BC₄²⁸⁺ as a centred tetrahedron: a lower bound from the local energy, built term by term

An electron moves around these fixed nuclei, with positions (x, y, z) in bohr:
  1: charge 5 at (0, 0, 0)
  2: charge 6 at (0.408, 0, 0.289)
  3: charge 6 at (0, 0.408, −0.289)
  4: charge 6 at (0, −0.408, −0.289)
  5: charge 6 at (−0.408, 0, 0.289)
E is the ground-state energy. In atomic units, without the constant repulsion between the nuclei, H = −∇²/2 + V, where V is the sum over the nuclei of −(charge)/(distance from the nucleus). Write Δ for ∇².
A variational calculation with many Gaussians gives E ≈ −60.95 (computed). The task is to prove a lower bound without a basis set.

Terms that are alike share a coefficient, and are written as sums:
  Σ is over all the nuclei
  Σ_A is over nucleus 1
  Σ_B is over nuclei 2, 3, 4 and 5
  Σ_K is over the pairs (1, 2), (1, 3), (1, 4) and (1, 5), 0.50 apart
Inside a sum, a is the electron's distance from the first nucleus and b from the second. So |∇a| = 1 and Δa = 2/a, and c = ∇a·∇b is the cosine of the angle between the directions to the two nuclei. Also r² = x² + y² + z².

The local energy of φ = exp(−S) is
  W = Hφ/φ = V + ΔS/2 − |∇S|²/2.
For any state ψ, integration by parts gives ⟨ψ|H − W|ψ⟩ = ∫|∇ψ − ψ∇φ/φ|²/2 ≥ 0, so E ≥ inf W (Barta's inequality). Here S must be finite inside the region. It may have cusps, but no kink across a surface, which would add a delta function to W. W is concave in the coefficients of S, so optimizing them is a convex problem with one constraint for each configuration, and only a few constraints are active. Adding a multiple of f to S changes W at the rate Δf/2 − ∇S·∇f. It can raise the best bound by at most its coefficient times the sum of these rates, weighted by the active constraints' Lagrange multipliers. Limits are for ε → 0⁺. Where W diverges, the constraint is that its leading coefficient is not negative, and the rates are those of that coefficient. The rates use the printed coefficients. Multipliers and optimized values are only computed. The multipliers add up to 1, apart from those where W diverges, and negligible ones are left out. “Proved” means that W ≥ the bound was verified for all configurations by interval arithmetic on boxes, with 1/r as a coordinate far away, and with each pole bounded through its coefficient. Proved bounds are rounded down, and the gaps and their percentages come from the bounds and E as printed.

Start with S = α Σ_A(a) + β Σ_B(a), a product of orbitals on all the nuclei. W's poles at the nuclei must not be negative, so α ≥ 5 and β ≥ 6. But far away all the ∇a are parallel, so |∇S|² tends to at least 841, and the best bound is only −841/2. S needs each cusp only near its own nucleus.

Each new term comes from a scan of simple ones, with additive constants sized from the variational calculation. Every candidate in turn is added, with all the coefficients roughly optimized, and one is picked by how close its bound comes to the computed E, with a penalty for a long formula. The other candidates shown are sampled afterwards, favouring those that gain, but leaving out any that beat it or nearly tie. Pairs of the candidates shown are tried too, though some may be skipped. A pair is kept only if it looks clearly better than those tried that include the term picked and have no tiny coefficient. The search also tries dropping a term that it added earlier, or changing any additive constant in it. These tries are reported only when they are adopted.

Round 1. About 110 candidates are tried for a term γf, including these:
  f = Σ_K(ln(a + b)), Δf = Σ_K(2/(a(a + b)) + 2/(b(a + b)) − 2(1 + c)/(a + b)²).
  f = 1/Σ(a), for which, with m for the sum, ∇m = Σ((1)∇a), Δm = Σ(2/a) and Δf = 2|∇m|²/m³ − Δm/m².
  f = Σ_A(ln(0.2 + a)), Δf = Σ_A(2/(a(0.2 + a)) − 1/(0.2 + a)²).
  f = ln(Σ(1/(0.3 + a²))), for which, with m for the sum, ∇m = Σ((−2a/(0.3 + a²)²)∇a), Δm = Σ(8a²/(0.3 + a²)³ − 6/(0.3 + a²)²) and Δf = Δm/m − |∇m|²/m².
  f = 1/(0.2 + r²), Δf = 8r²/(0.2 + r²)³ − 6/(0.2 + r²)².
  f = ln(5 Σ_A(exp(−3a)) + Σ_B(exp(−3a))).
With all the coefficients optimized again:
  f | best γ | bound
  Σ_K(ln(a + b)) | 3.1 | −79.5
  1/Σ(a) | −74 | −192.9
  Σ_A(ln(0.2 + a)) | 7.5 | −81.4
  ln(Σ(1/(0.3 + a²))) | no gain (meaning under about 1% of what is left to gain)
  1/(0.2 + r²) | no gain
  ln(5 Σ_A(exp(−3a)) + Σ_B(exp(−3a))) | −4.9 | −62.4
Keep ln(5 Σ_A(exp(−3a)) + Σ_B(exp(−3a))), so that S = α Σ_A(a) + β Σ_B(a) + γ ln(5 Σ_A(exp(−3a)) + Σ_B(exp(−3a))).
With γ = −4.8, β = 0.5 and α = −7, E ≥ −62.44 is proved, which leaves a gap of 1.5 to the computed E.
At the optimum, the active constraints are:
  (1) (0.125, 0, −0.088), 0.15 from nucleus 1: multiplier 0.74
  (2) (0.5, 0, 0.21), 0.12 from nucleus 2: multiplier 0.26

Round 2. About 100 candidates are tried for a term δf, including these:
  f = ln(Σ(1/(0.3 + a²))).
  f = ln(5 Σ_A(exp(−8a)) + Σ_B(exp(−8a))).
  f = ln(Σ(1/(0.1 + a²))), for which, with m for the sum, ∇m = Σ((−2a/(0.1 + a²)²)∇a), Δm = Σ(8a²/(0.1 + a²)³ − 6/(0.1 + a²)²) and Δf = Δm/m − |∇m|²/m².
  f = ln(Σ(1/(1 + a)⁴)), for which, with m for the sum, ∇m = Σ((−4/(1 + a)⁵)∇a), Δm = Σ(20/(1 + a)⁶ − 8/(a(1 + a)⁵)) and Δf = Δm/m − |∇m|²/m².
With all the coefficients optimized again:
  f | rates at (1), (2) | weighted sum | best δ | bound
  ln(Σ(1/(0.3 + a²))) | −1.6, 2.4 | −0.56 | −0.73 | −62.07
  ln(5 Σ_A(exp(−8a)) + Σ_B(exp(−8a))) | −8.2, −0.087 | −6.1 | −0.17 | −61.52
  ln(Σ(1/(0.1 + a²))) | −2.3, −0.86 | −1.9 | −0.14 | −62.20
  ln(Σ(1/(1 + a)⁴)) | 0.29, 3.1 | 1.0 | 0.43 | −61.97
Keep ln(5 Σ_A(exp(−8a)) + Σ_B(exp(−8a))), so that S = α Σ_A(a) + β Σ_B(a) + γ ln(5 Σ_A(exp(−3a)) + Σ_B(exp(−3a))) + δ ln(5 Σ_A(exp(−8a)) + Σ_B(exp(−8a))).
With δ = −0.17, γ = −3.6, β = 0.68 and α = −5.5, E ≥ −61.53 is proved, which leaves a gap of 0.58.
At the optimum, the active constraints are:
  (1) (0.17, 0, −0.12), 0.21 from nucleus 1: multiplier 0.65
  (2) (0, 0.27, −0.19), 0.17 from nucleus 3: multiplier 0.21
  (3) (0, 0.55, −0.26), 0.14 from nucleus 3: multiplier 0.14
  (4) (ε, 0, 0), on nucleus 1: εW → α − 2.55γ − 7.88δ − 5 (to three digits), multiplier 0.89

Round 3. About 90 candidates are tried for a term ηf, including these:
  f = Σ_B(√(0.02 + a²)), Δf = Σ_B(3/√(0.02 + a²) − a²/((0.02 + a²)√(0.02 + a²))).
  f = Σ_K(a/(a + b)), Δf = Σ_K(2/(a(a + b)) − 2(2 + c)/(a + b)² − 2a/(b(a + b)²) + 4a(1 + c)/(a + b)³).
  f = 1/Σ(1/(0.1 + a)), for which, with m for the sum, ∇m = Σ((−1/(0.1 + a)²)∇a), Δm = Σ(2/(0.1 + a)³ − 2/(a(0.1 + a)²)) and Δf = 2|∇m|²/m³ − Δm/m².
  f = ln(Σ(exp(−6a))), for which, with m for the sum, ∇m = Σ((−6 exp(−6a))∇a), Δm = Σ((36 − 12/a) exp(−6a)) and Δf = Δm/m − |∇m|²/m².
  f = Σ_A(1/(0.05 + a²)), Δf = Σ_A(8a²/(0.05 + a²)³ − 6/(0.05 + a²)²).
  f = Σ_K((a − b)²/(a + b)²), Δf = Σ_K(4(a − b)/(a(a + b)²) − 4(a − b)/(b(a + b)²) + 4(1 − c)/(a + b)² − 4(a − b)²/(a(a + b)³) − 4(a − b)²/(b(a + b)³) + 12(1 + c)(a − b)²/(a + b)⁴).
With all the coefficients optimized again:
  f | rates at (1), (2), (3), (4) | weighted sum | best η | bound
  Σ_B(√(0.02 + a²)) | 1.07, 7.96, −15.3, 0 | 0.23 | 0.44 | −61.44
  Σ_K(a/(a + b)) | −7.6, −7.3, −1.6, 8.0 | 0.42 | no gain
  1/Σ(1/(0.1 + a)) | −0.344, 0.449, −1.03, 0.360 | 0.047 | no gain
  ln(Σ(exp(−6a))) | 9.33, −15.5, 10.8, −5.00 | −0.13 | no gain
  Σ_A(1/(0.05 + a²)) | 130, 26, 56, 0 | 98 | 0.00067 | −61.47
  Σ_K((a − b)²/(a + b)²) | 28, 6.4, 11, −32 | −7.4 | −0.0025 | −61.51
Keep Σ_B(√(0.02 + a²)), so that S = α Σ_A(a) + β Σ_B(a) + γ ln(5 Σ_A(exp(−3a)) + Σ_B(exp(−3a))) + δ ln(5 Σ_A(exp(−8a)) + Σ_B(exp(−8a))) + η Σ_B(√(0.02 + a²)).
With η = 0.4, δ = −0.163, γ = −3.63, β = 0.309 and α = −5.524, E ≥ −61.45 is proved, which leaves a gap of 0.50.
At the optimum, the active constraints are:
  (1) (0.18, 0, −0.13), 0.22 from nucleus 1: multiplier 0.71
  (2) (0.27, 0, 0.19), 0.17 from nucleus 2: multiplier 0.18
  (3) (0.58, 0, 0.3), 0.17 from nucleus 2: multiplier 0.1
  (4) (0, 0.38, −0.27), 0.034 from nucleus 3: multiplier 0.01
  (5) (ε, 0, 0), on nucleus 1: εW → α − 2.55γ − 7.88δ − 5 (to three digits), multiplier 1

Round 4. About 80 candidates are tried for a term ζf, including these:
  f = 1/(0.05 + r²), Δf = 8r²/(0.05 + r²)³ − 6/(0.05 + r²)².
  f = 1/Σ(1/(0.1 + a)).
  f = ln(Σ(a)), for which, with m for the sum, ∇m = Σ((1)∇a), Δm = Σ(2/a) and Δf = Δm/m − |∇m|²/m².
  f = Σ_K(b/(0.1 + a)), Δf = Σ_K(2/(b(0.1 + a)) − 2b/(a(0.1 + a)²) − 2c/(0.1 + a)² + 2b/(0.1 + a)³).
  f = ln(0.03 Σ_A(exp(−8a)) + Σ_B(exp(−8a))).
With all the coefficients optimized again:
  f | rates at (1), (2), (3), (4), (5) | weighted sum | best ζ | bound
  1/(0.05 + r²) | 140, 29, 51, −31, 0 | 110 | 0.00068 | −61.38
  1/Σ(1/(0.1 + a)) | −0.38, 0.45, −1.3, 8.2, 0.36 | 0.12 | 0.28 | −61.42
  ln(Σ(a)) | −0.78, 3.6, −8.5, 14, 0.50 | −0.12 | no gain
  Σ_K(b/(0.1 + a)) | 73, 23, 9.1, 38, −200 | −140 | −0.00051 | −61.40
  ln(0.03 Σ_A(exp(−8a)) + Σ_B(exp(−8a))) | 22, −50, 23, −210, −2.3 | 4.5 | 0.0085 | −61.42
Keep 1/(0.05 + r²), so that S = α Σ_A(a) + β Σ_B(a) + γ ln(5 Σ_A(exp(−3a)) + Σ_B(exp(−3a))) + δ ln(5 Σ_A(exp(−8a)) + Σ_B(exp(−8a))) + η Σ_B(√(0.02 + a²)) + ζ/(0.05 + r²).
With ζ = 0.0007, η = 0.5, δ = −0.17, γ = −3.68, β = 0.226 and α = −5.704, E ≥ −61.4 is proved, which leaves a gap of 0.45.

Round 5. About 80 candidates are tried for a term κf, including these:
  f = 1/Σ(1/(0.1 + a)).
  f = ln(Σ(exp(−12a))), for which, with m for the sum, ∇m = Σ((−12 exp(−12a))∇a), Δm = Σ((144 − 24/a) exp(−12a)) and Δf = Δm/m − |∇m|²/m².
  f = Σ_B(a²/(1 + a)), Δf = Σ_B(6/(1 + a) − 6a/(1 + a)² + 2a²/(1 + a)³).
  f = Σ_K(ln(a + b)).
  f = Σ_K(a/(a + b)).
  f = Σ_B(ln(0.1 + a)), Δf = Σ_B(2/(a(0.1 + a)) − 1/(0.1 + a)²).
With all the coefficients optimized again:
  f | best κ | bound
  1/Σ(1/(0.1 + a)) | −0.81 | −61.34
  ln(Σ(exp(−12a))) | −0.0092 | −61.32
  Σ_B(a²/(1 + a)) | −0.23 | −61.36
  Σ_K(ln(a + b)) | 0.027 | −61.36
  Σ_K(a/(a + b)) | −0.097 | −61.30
  Σ_B(ln(0.1 + a)) | 0.079 | −61.36
Keep Σ_K(a/(a + b)), so that S = α Σ_A(a) + β Σ_B(a) + γ ln(5 Σ_A(exp(−3a)) + Σ_B(exp(−3a))) + δ ln(5 Σ_A(exp(−8a)) + Σ_B(exp(−8a))) + η Σ_B(√(0.02 + a²)) + ζ/(0.05 + r²) + κ Σ_K(a/(a + b)).
With κ = −0.1, ζ = 0.0024, η = 0.5, δ = −0.15, γ = −3.86, β = −0.054 and α = −5.185, E ≥ −61.32 is proved, which leaves a gap of 0.37.
At the optimum, the active constraints are:
  (1) (0.23, 0, −0.16), 0.28 from nucleus 1: multiplier 0.56
  (2) (0.27, 0, 0.19), 0.17 from nucleus 2: multiplier 0.18
  (3) (0, 0.057, 0.04), 0.070 from nucleus 1: multiplier 0.15
  (4) (0.54, 0, 0.22), 0.15 from nucleus 2: multiplier 0.1
  (5) (0, 0.37, −0.26), 0.048 from nucleus 3: multiplier 0.01

Round 6. Try other constants in the term 1/(0.05 + r²), written as 1/(k + r²):
  k = 0.01: −61.42
  k = 0.02: −61.39
  k = 0.1: −61.23
Keep k = 0.1, so that S = α Σ_A(a) + β Σ_B(a) + γ ln(5 Σ_A(exp(−3a)) + Σ_B(exp(−3a))) + δ ln(5 Σ_A(exp(−8a)) + Σ_B(exp(−8a))) + η Σ_B(√(0.02 + a²)) + ζ/(0.1 + r²) + κ Σ_K(a/(a + b)).
With κ = −0.26, ζ = 0.016, η = 0.84, δ = −0.144, γ = −4.14, β = −0.741 and α = −4.59, E ≥ −61.24 is proved, which leaves a gap of 0.29.
At the optimum, the active constraints are:
  (1) (0.14, 0.23, −0.26), 0.23 from nucleus 3: multiplier 0.38
  (2) (0.108, 0, −0.076), 0.13 from nucleus 1: multiplier 0.37
  (3) (0, 0.26, 0.19), 0.32 from nucleus 1: multiplier 0.13
  (4) (0.55, 0, 0.18), 0.18 from nucleus 2: multiplier 0.11
  (5) (0.38, 0, 0.27), 0.034 from nucleus 2: multiplier 0.01
  (6) (ε, 0, 0), on nucleus 1: εW → α − 2.55γ − 7.88δ + 8κ − 5 (to three digits), multiplier 0.41

Round 7. About 70 candidates are tried for a term νf, including these:
  f = ln(Σ(exp(−12a))).
  f = Σ_K((a − b)²), Δf = Σ_K(12 − 4a/b − 4b/a − 4c).
  f = ln(Σ(1/(0.1 + a)⁴)), for which, with m for the sum, ∇m = Σ((−4/(0.1 + a)⁵)∇a), Δm = Σ(20/(0.1 + a)⁶ − 8/(a(0.1 + a)⁵)) and Δf = Δm/m − |∇m|²/m².
  f = ln(0.1 Σ_A(exp(−3a)) + Σ_B(exp(−3a))).
  f = ln(0.03 Σ_A(exp(−3a)) + Σ_B(exp(−3a))).
The rates are left out, because not all their weighted sums are reliable.
With all the coefficients optimized again:
  f | best ν | bound
  ln(Σ(exp(−12a))) | −0.0051 | −61.192
  Σ_K((a − b)²) | no gain
  ln(Σ(1/(0.1 + a)⁴)) | −0.0089 | −61.176
  ln(0.1 Σ_A(exp(−3a)) + Σ_B(exp(−3a))) | 0.060 | −61.223
  ln(0.03 Σ_A(exp(−3a)) + Σ_B(exp(−3a))) | 0.058 | −61.222
Keep ln(Σ(1/(0.1 + a)⁴)), so that S = α Σ_A(a) + β Σ_B(a) + γ ln(5 Σ_A(exp(−3a)) + Σ_B(exp(−3a))) + δ ln(5 Σ_A(exp(−8a)) + Σ_B(exp(−8a))) + η Σ_B(√(0.02 + a²)) + ζ/(0.1 + r²) + κ Σ_K(a/(a + b)) + ν ln(Σ(1/(0.1 + a)⁴)).
With ν = −0.009, κ = −0.3, ζ = 0.013, η = 1.14, δ = −0.145, γ = −4.03, β = −1.042 and α = −4.355, E ≥ −61.19 is proved, which leaves a gap of 0.24.

In all, S = −4.355 Σ_A(a) − 1.042 Σ_B(a) − 4.03 ln(5 Σ_A(exp(−3a)) + Σ_B(exp(−3a))) − 0.145 ln(5 Σ_A(exp(−8a)) + Σ_B(exp(−8a))) + 1.14 Σ_B(√(0.02 + a²)) + 0.013/(0.1 + r²) − 0.3 Σ_K(a/(a + b)) − 0.009 ln(Σ(1/(0.1 + a)⁴))
gives E ≥ −61.19. The gap is 0.39% of the binding energy, −E.